Lattice gas on the rhombohedral lattice of chains, with V₁, V₂, V₃, V₄ and V₅

The infinite rhombohedral lattice of chains consists of the integer points (x, y, z) with x − y ≡ z mod 3, with metric R² = 10x² + 10xy + 10y² + z². Each site has an occupation n = 0 or 1, and H = Σ V nᵢnⱼ, counting each pair once, with couplings labelled by symmetry class.

class | R² | example | pairs per site
1 | 9 | (0,0,0) to (0,0,3) | 1
2 | 11 | (0,0,0) to (1,0,1) | 3
3 | 14 | (0,0,0) to (0,1,2) | 3
4 | 26 | (0,0,0) to (1,0,4) | 3
5 | 30 | (0,0,0) to (1,1,0) | 3

Bound the least energy per site E₀ at each density θ from 0 to 1/2, for (V₁, V₂, V₃, V₄, V₅) = (5, 1, 2, 2, −1), (20, 14, 10, 1, −7) and (4, 1, 2, 1, −1).

With spatial averages θ = ⟨n⟩ and P = ⟨nᵢnⱼ⟩, the energy per site is E = V₁P₁ + 3V₂P₂ + 3V₃P₃ + 3V₄P₄ + 3V₅P₅. An inequality that holds in every state of a small cluster can be averaged over all the cluster's symmetry images. That makes it a linear constraint on these moments in any configuration, periodic or not. Below, a, b, c, … are the values on a cluster's sites, in order, and brackets give the classes of their pairs. Coexisting domains of two structures attain the chord between their points (θ, E). Kanamori's method proves a chord to be E₀ by writing E minus the chord as a sum of nonnegative terms.

For (5, 1, 2, 2, −1), E = 5P₁ + 3P₂ + 6P₃ + 6P₄ − 3P₅. A search of periodic cells suggests these structures, with moments (θ, P₁, P₂, P₃, P₄, P₅):
I: the empty lattice; (0, 0, 0, 0, 0, 0); E = 0
II: particles only where z ≡ 0 mod 5 (5-site cell, space group R-3m); (1/5, 0, 0, 0, 0, 1/5); E = −3/5
III: particles only where z ≡ 0, 1 mod 6 (6-site cell, space group P-3m1); (1/3, 0, 1/6, 0, 0, 1/3); E = −1/2
IV: particles only where z ≡ 0, 1, 2 mod 7 (7-site cell, space group R-3m); (3/7, 0, 2/7, 1/7, 0, 3/7); E = 3/7
V: particles only where z ≡ 0, 1, 2 mod 6 (6-site cell, space group P-3m1); (1/2, 0, 1/3, 1/6, 1/6, 1/2); E = 3/2

On the pair a (0,0,0), b (1,1,0) [in class 5], L₁ = ⟨b(1−a)⟩ = θ − P₅ ≥ 0.
Chord I–II is exact, as E + 3θ = 3L₁ + 5P₁ + 3P₂ + 6P₃ + 6P₄ ≥ 0.
On the 5-site cluster a (0,1,−1), b (0,0,0), c (1,0,1), d (0,1,2), e (0,0,3) [ad, be in class 1; ab, bc, cd, de in 2; ac, bd, ce in 3; ae in 4], the integer N = a+b+c+d+e has ⟨N⟩ = 5θ and ⟨N²⟩ = 5θ + 4P₁ + 8P₂ + 6P₃ + 2P₄, so (N−1)(N−2) ≥ 0 gives L₂ = 1 − 5θ + 2P₁ + 4P₂ + 3P₃ + P₄ ≥ 0.
Chord II–III is exact, as E − ((3/4)θ − 3/4) = 3L₁ + (3/4)L₂ + (7/2)P₁ + (15/4)P₃ + (21/4)P₄ ≥ 0.
On (1,0,−2), (0,0,0), (0,1,2) [ab, bc in 3; ac in 4], (a+b+c−1)(a+b+c−2) ≥ 0 gives L₃ = 1 − 3θ + 2P₃ + P₄ ≥ 0.
On the parallelogram a (0,1,−1), b (0,0,0), c (0,1,2), d (0,0,3) [ac, bd in 1; ab, cd in 2; bc in 3; ad in 4], N = a+b+c+d has ⟨N⟩ = 4θ and ⟨N²⟩ = 4θ + 4P₁ + 4P₂ + 2P₃ + 2P₄, so (N−1)(N−2) ≥ 0 gives L₄ = 1 − 4θ + 2P₁ + 2P₂ + P₃ + P₄ ≥ 0.
Chord III–IV is exact, as E − ((39/4)θ − 15/4) = 3L₁ + (9/4)L₃ + (3/2)L₄ + 2P₁ + (9/4)P₄ ≥ 0.
On (0,0,−3), (0,0,0), (1,0,1) [ab in 1; bc in 2; ac in 4], (a+b+c−1)(a+b+c−2) ≥ 0 gives L₅ = 1 − 3θ + P₁ + P₂ + P₄ ≥ 0.
Chord IV–V is exact, as E − (15θ − 6) = 3L₁ + 3L₃ + 3L₅ + 2P₁ ≥ 0.

So at chemical potential μ the ground state has θ = 1/5 for −3 < μ < 3/4, θ = 1/3 for 3/4 < μ < 39/4 and θ = 3/7 for 39/4 < μ < 15. A linear program at fixed θ also bounds E₀, starting from the range that the one-site moment leaves each term alone (Fréchet's inequalities). The table gives its bound at the θ of II, III, IV and V as larger clusters are admitted, and the worst gap there, relative to the 11/4 by which V beats a random arrangement with the same θ, which has E = 17/4.

θ | 1/5 | 1/3 | 3/7 | 1/2 | gap
each term alone (Fréchet) | −3/5 | −1 | −9/7 | −3/2 | 109%
plus L on ≤ 3 sites | −3/5 | −1 | 3/7 | 3/2 | 18%
plus L on ≤ 4 sites | −3/5 | −1/2 | 3/7 | 3/2 | 0
plus L on ≤ 5 sites | −3/5 | −1/2 | 3/7 | 3/2 | 0

For (20, 14, 10, 1, −7), E = 20P₁ + 42P₂ + 30P₃ + 3P₄ − 21P₅. The candidates are:
I: θ = 0, E = 0
II: θ = 1/5, E = −21/5
VI: particles only where z ≡ 0 mod 4 (4-site cell, space group R-3m); (1/4, 0, 0, 0, 1/4, 1/4); E = −9/2
VII: particles only where z ≡ 0, 1 mod 5 (5-site cell, space group R-3m); (2/5, 0, 1/5, 0, 1/5, 2/5); E = 3/5
VIII: particles only where z ≡ 0 mod 2 (2-site cell, space group R-3m); (1/2, 0, 0, 1/2, 1/2, 1/2); E = 6

Chord I–II is exact, as E + 21θ = 21L₁ + 20P₁ + 42P₂ + 30P₃ + 3P₄ ≥ 0.
Chord II–VI is exact, as E − (−6θ − 3) = 21L₁ + 3L₂ + 14P₁ + 30P₂ + 21P₃ ≥ 0.
On the tetrahedron a (0,0,0), b (1,0,1), c (0,1,2), d (0,0,3) [ad in 1; ab, bc, cd in 2; ac, bd in 3], N = a+b+c+d has ⟨N⟩ = 4θ and ⟨N²⟩ = 4θ + 2P₁ + 6P₂ + 4P₃, so (N−1)(N−2) ≥ 0 gives L₆ = 1 − 4θ + P₁ + 3P₂ + 2P₃ ≥ 0.
Chord VI–VII is exact, as E − (34θ − 13) = 21L₁ + 3L₂ + 10L₆ + 4P₁ + P₃ ≥ 0.
On the sites of L₅, (a+b−c)(a+b−c−1) ≥ 0 gives L₇ = θ + P₁ − P₂ − P₄ ≥ 0.
On the sites of L₂, N = a+b+c+d+e has ⟨N⟩ = 5θ and ⟨N²⟩ = 5θ + 4P₁ + 8P₂ + 6P₃ + 2P₄, so (N−2)(N−3) ≥ 0 gives L₈ = 3 − 10θ + 2P₁ + 4P₂ + 3P₃ + P₄ ≥ 0.
Chord VII–VIII is exact, as E − (54θ − 21) = 21L₁ + 9L₆ + L₇ + 4L₈ + 2P₁ ≥ 0.
So θ = 1/5 for −21 < μ < −6, θ = 1/4 for −6 < μ < 34 and θ = 2/5 for 34 < μ < 54. At θ = 1/2 the linear program's bound, with Fréchet's inequalities always kept, drops from 6 to 49/10 without L₈. No other single L matters there.

For (4, 1, 2, 1, −1), E = 4P₁ + 3P₂ + 6P₃ + 3P₄ − 3P₅. The candidates are:
I: θ = 0, E = 0
II: θ = 1/5, E = −3/5
III: θ = 1/3, E = −1/2
VII: θ = 2/5, E = 0
V: θ = 1/2, E = 1

Chord I–II is exact, as E + 3θ = 3L₁ + 4P₁ + 3P₂ + 6P₃ + 3P₄ ≥ 0.
Chord II–III is exact, as E − ((3/4)θ − 3/4) = 3L₁ + (3/4)L₂ + (5/2)P₁ + (15/4)P₃ + (9/4)P₄ ≥ 0.
Chord III–VII is exact, as E − ((15/2)θ − 3) = 3L₁ + (1/2)L₂ + 2L₃ + (1/2)L₄ + 2P₁ ≥ 0.
Chord VII–V is exact, as E − (10θ − 4) = 3L₁ + 2L₃ + (1/2)L₄ + (1/2)L₈ + 2P₁ ≥ 0.
So θ = 1/5 for −3 < μ < 3/4, θ = 1/3 for 3/4 < μ < 15/2 and θ = 2/5 for 15/2 < μ < 10. At θ = 1/2 the linear program's bound drops from 1 to 0 without L₃ and 19/20 without L₈. No other single L matters there.

The searches whose results were kept took 0.03 s, with candidate clusters and inequalities already listed.